Weighted clusters for the transverse-field Ising ferromagnet on an eight-coordinated trigonal net, J = (−0.5, −1, −1), h = 4

Spins 1/2 with Pauli matrices X, Y, Z sit on an infinite eight-coordinated trigonal net. Its 3D cell has three sites (A1 to A3), and A2(0,2,0) is A2 shifted by (0,2,0) cells. Each cell's twelve bonds form three symmetry classes:
class 1, J₁ = −0.5: A1–A2, A1–A2(0,2,0), A1–A3, A1–A3(2,0,0), A2–A3(2,0,1), A2–A3(0,−2,1) (making separate nets)
class 2, J₂ = −1: A1–A2(2,2,0), A1–A3(2,2,0), A2–A3(0,0,1) (making chains)
class 3, J₃ = −1: A1–A1(1,1,0), A2–A2(1,0,0), A3–A3(0,1,0) (making chains)
H = Σ J ZᵢZⱼ − h Σ Xᵢ counts each bond once, with h = 4. Bound the ground-state energy per site, e.

Bounds are rounded outwards (lower ones down, upper ones up). Unless stated otherwise, gaps and percentages come from the printed numbers.

Let z₁, z₂, z₃ be the means of ⟨ZZ⟩ over each class and x that of ⟨X⟩ over the sites. Then e = −z₁ − z₂ − z₃ − 4x. A site's X term anticommutes with its half of its bonds, of norm 3. Their squares add, so e ≥ −√(4² + 3²) ≥ −5.0000.

Any state bounds e from above. These repeat a unit along the given cell vectors, perhaps with commuting or disjoint gates on top, so that interval arithmetic can evaluate them on the infinite lattice.
optimized unit | repeated by | e ≤
three unentangled spins | (1,0,0) (0,1,0) (0,0,1) | −4.3333
three spins with 12 commuting gates exp(−iθSᶻSᶻ), one a bond, in local axes | (1,0,0) (0,1,0) (0,0,1) | −4.3577
one 15-site cluster | (3,1,0) (1,2,0) (1,0,1) | −4.3444
one 15-site cluster joined by three 4-site and one 3-site gate | (3,1,0) (1,2,0) (1,0,1) | −4.3516

For Anderson's cluster bound, spread one cell's total couplings, −3 for z₁, −3 for z₂, −3 for z₃ and −12 for x, over the matching terms in a cluster, to make an operator W. Averaged over its symmetry copies, ⟨W⟩ = 3e in the ground state, so e ≥ λ/3 for its lowest eigenvalue λ. The weights can be tuned, and other terms added with weights that cancel over equivalent places, since neither changes that average. These are five of 38 clusters tried with tuned weights, each the best trade-off of bound and simplicity in its size range, except IV, picked as a weaker contrast:
I, A1 with five of its eight neighbours: A1, A1(−1,−1,0), A2(0,2,0), A3(2,0,0), A2(2,2,0), A3(2,2,0)
II, A1 with six of its eight neighbours and one further site: A1, A1(−1,−1,0), A1(1,1,0), A1(2,2,0), A2(2,2,0), A3(2,2,0), A2(0,2,0), A3(2,0,0)
III, A1 with its eight neighbours and two further sites: A1, A1(−1,−1,0), A1(1,1,0), A1(2,2,0), A2(2,2,0), A3(2,2,0), A2, A3, A1(−2,−2,0), A2(0,2,0), A3(2,0,0)
IV, a class-3 bond with nine of its 14 neighbours: A1, A1(1,1,0), A1(2,2,0), A2(2,2,0), A3(2,2,0), A2(1,1,0), A3(1,1,0), A2(1,3,0), A3(3,1,0), A2(0,2,0), A3(2,0,0)
V, A1 with its eight neighbours and four further sites: A1, A1(−1,−1,0), A1(1,1,0), A1(2,2,0), A2(2,2,0), A3(2,2,0), A2, A3, A1(−2,−2,0), A2(0,2,0), A3(2,0,0), A2(1,1,0), A3(1,1,0)

The table has certified lower bounds on e, with the number of free weights in brackets. The gap is from a row's best bound to the best trial state's energy, relative to that energy's magnitude, 4.3577.
cluster | sites | bonds by class | equal weights | tuned weights | added pair terms | added three-site terms | gap | seconds
I | 6 | 2+2+1 | −4.7973 | −4.5037 (3) | none free | none free | 3.4% | 0.1
II | 8 | 4+2+3 | −4.7040 | −4.4475 (8) | −4.4423 (20) | −4.4421 (41) | 1.9% | 0.5
III | 11 | 6+4+4 | −4.6266 | −4.4104 (13) | −4.4033 (49) | not run | 1.0% | 8
IV | 11 | 8+2+2 | −4.9791 | −4.4389 (10) | −4.4240 (45) | not run | 1.5% | 5
V | 13 | 8+6+4 | −4.6443 | −4.3994 (16) | −4.3908 (74) | not run | 0.76% | 59
On V, tuned weights close 85% of the gap from −4.6443 and added pair terms 3.0%.

Number the sites of III from 1 to 11. Each row's terms share its weight evenly.
for | terms | equal weight | mean in a ground state of that W | tuned weight
z₁ | 1–7, 1–8 | −1 | 0.540 | −1.5
z₁ | 1–10, 1–11 | −1 | 0.340 | −1.4
z₁ | 4–5, 4–6 | −1 | 0.471 | −0.1
z₂ | 1–5, 1–6 | −1.5 | 0.574 | −2.8
z₂ | 7–9, 8–9 | −1.5 | 0.527 | −0.2
z₃ | 1–2 | −0.75 | 0.613 | −1.4
z₃ | 1–3 | −0.75 | 0.603 | −1.3
z₃ | 2–9 | −0.75 | 0.558 | −0.2
z₃ | 3–4 | −0.75 | 0.530 | −0.1
x | 1 | −12/11 | 0.477 | −6.3
x | 2 | −12/11 | 0.731 | −1
x | 3 | −12/11 | 0.742 | −0.9
x | 4 | −12/11 | 0.747 | −0.1
x | 5, 6 | −24/11 | 0.782 | −1.7
x | 7, 8 | −24/11 | 0.786 | −1
x | 9 | −12/11 | 0.683 | −0.2
x | 10, 11 | −24/11 | 0.936 | −0.8
Equal weights let x be 0.477 on site 1 but 0.936 on the equivalent site 10. Tuning gives these two terms the weights −6.3 and −0.40, and both means become 0.756 in a mixture of the tuned W's lowest states. With these rounded weights, interval Cholesky factorization proves W ≥ −13.2328, so e ≥ −4.4110. The table's −4.4104 comes from a separate certificate, with the weights tuned to seven decimals.

That optimum still tells apart operators that the lattice makes equivalent. Added terms equalize the sets (a) and (b) in turn, each the best of up to four tried, using six of the 36 further free weights.
set | added terms | mean just before its turn | weight
(a) | Z₁Z₄ | 0.412 | −0.59
(a) | Z₁Z₉ | 0.407 | −0.84
(a) | Z₂Z₃ | 0.448 | 0.57
(a) | Z₅Z₁₀, Z₆Z₁₁ | 0.453 | 0.86
(b) | Y₁Y₄ | −0.018 | −0.25
(b) | Y₁Y₉ | −0.021 | −0.38
(b) | Y₂Y₃ | −0.008 | 0.25
(b) | Y₅Y₁₀, Y₆Y₁₁ | −0.005 | 0.38
The 17 earlier weights are now −1.44, −1.59, 0.03, −2.77, −0.23, −1.42, −1.43, −0.1, −0.05, −7.48, −0.54, −0.51, −0.35, −1.03, −1.01, −0.76, −0.32. With this rounding, W ≥ −13.2165, so e ≥ −4.4055, a gain of 0.0055. With unrounded weights, the two steps bring 68% and 32% of the gain. The table's −4.4033 comes from a separate certificate, with all 49 free weights tuned to seven decimals.

The best lower bound is the table's entry for V with added pair terms, whose certificate isn't printed. So −4.3908 ≤ e ≤ −4.3577, which is 0.0244 to 0.0575 below the unentangled state's −4.3333. Quantum Monte Carlo on 1200 sites at temperature 1/10 gives an uncertified −4.3577 ± 0.0011.
uncertified mean | optimum of cluster V | best trial state | difference × coefficient in e
z₁ | 0.4601 | 0.5229 | −0.0628
z₂ | 0.4787 | 0.5349 | −0.0562
z₃ | 0.4773 | 0.5349 | −0.0576
x | 0.7436 | 0.6913 | 0.2092
The last column adds up to 0.0326, which differs from cluster V's gap of 0.0331 as its optimum's means are only approximate.

Retuning cluster III, without added terms, at other values of h gives these bounds, beside its uncertified means:
h | e ≥ | z₁ | z₂ | z₃ | x
1 | −3.0836 | 0.97 | 0.97 | 0.97 | 0.17
2 | −3.3364 | 0.88 | 0.89 | 0.89 | 0.34
3 | −3.7681 | 0.72 | 0.73 | 0.73 | 0.53
5 | −5.2478 | 0.23 | 0.27 | 0.26 | 0.90
6 | −6.1750 | 0.14 | 0.18 | 0.17 | 0.95
8 | −8.1108 | 0.07 | 0.10 | 0.10 | 0.98
Used as a trial state at another h, the original ground state has energy e + (−x)(h − 4), which can't be below that row's bound. Since e ≤ −4.3577, h = 5 gives x ≤ (−5.2478 + 4.3577)/(−1) ≤ 0.891 and h = 3 gives x ≥ (−3.7681 + 4.3577)/1 ≥ 0.589.